Inner projections for two anyons with statistics parameter 1/5 in a trap, with van der Waals repulsion

Two anyons in a plane gain the phase exp(iπα), α = 1/5, on exchange, and their wavefunction vanishes at contact. They have H = ½(p₁² + p₂² + r₁² + r₂²) + V in oscillator units, with V = 20/r⁶ at distance r. E is the lowest level with relative angular momentum α and an unexcited centre of mass.

Bounds are rounded outwards (lower ones down, upper ones up). Gaps come from the printed numbers.

Write the state as f(r) times the free r^(1/5) exp(−r²/4). On f, H = 11/5 + K + V, and means ⟨…⟩ have the weight r^(7/5) exp(−r²/2). Here Krᵏ = k rᵏ − k(k + 2/5) rᵏ⁻², so Kr = −(7/5)/r + r, Kr² = −24/5 + 2r² and Kr³ = −(51/5)r + 3r³. Its levels are 0, 2, 4, … ⟨Krᵏ⟩ = 0 and ⟨r⟩ = μ = √2 Γ(17/10)/Γ(6/5) ≈ 1.399535 give ⟨r⁻¹⟩ = (5/7)μ, ⟨r²⟩ = 12/5, ⟨r³⟩ = (17/5)μ, ⟨r⁴⟩ = 264/25, ⟨r⁵⟩ = (459/25)μ, ⟨r⁶⟩ = 8448/125, ⟨r⁷⟩ = (16983/125)μ, ⟨r⁸⟩ = 354816/625, ⟨r⁹⟩ = (798201/625)μ, ⟨r¹⁰⟩ = 18450432/3125, ⟨r¹¹⟩ = (45497457/3125)μ and ⟨r¹²⟩ = 1143926784/15625.

Schwarz's inequality gives V ≥ |g⟩⟨g|/⟨g²/V⟩ for any g. Choosing g = (K − ε)f makes this weaker repulsion solvable: it lifts as many of K's levels above ε as the quadratic form G = ⟨fg⟩ + ⟨g²/V⟩ has negative directions. Try f = 1, with Kf = 0 and 1/V = r⁶/20:
⟨r⁶f²⟩ = ⟨r⁶⟩ = 8448/125.
So G = (2112/625)ε² − ε, negative from 0 to 0.296. Hence E − 11/5 ≥ 0.295.

At ε = 1.41, one level must be lifted:
f = 1 − 0.089r − 3r² + 0.24r³
g = 0.1246/r + 12.99 − 2.41151r − 1.77r² + 0.3816r³
⟨fg⟩ ≈ ⟨0.1246/r + 12.97891 − 3.94142r − 40.49547r² + 10.89126r³ + 4.697275r⁴ − 1.5696r⁵ + 0.091584r⁶⟩ ≈ −22.315
⟨g²/V⟩ ≈ ⟨0.000776258r⁴ + 0.1618554r⁵ + 8.406958r⁶ − 3.154606r⁷ − 2.003706r⁸ + 0.9225357r⁹ + 0.06462178r¹⁰ − 0.0675432r¹¹ + 0.007280928r¹²⟩ ≈ 22.225.
G ≈ −0.090 < 0, so E − 11/5 ≥ 1.41. Bazley's projection on 1, 2, 4, 8 and 16 of K's eigenfunctions gives 0.295, 0.885, 1.439, 1.458 and 1.504.

Building f from the first n of 1, r, r², …, with Rayleigh–Ritz in r², r³, r⁴, …, encloses E − 11/5. Gaps are relative to V's shift of this level, about 1.52.
n | lower | upper | gap | time
2 | 1.14 | 1.70 | 37% | 9 ms
3 | 1.26 | 1.64 | 25% | 10 ms
4 | 1.41 | 1.62 | 14% | 10 ms
6 | 1.493 | 1.534 | 2.7% | 20 ms
8 | 1.502 | 1.530 | 1.8% | 30 ms
12 | 1.5140 | 1.5188 | 0.32% | 60 ms
16 | 1.51630 | 1.51697 | 0.044% | 0.10 s
24 | 1.516620 | 1.516702 | 0.0054% | 0.24 s
So 3.716620 ≤ E ≤ 3.716702.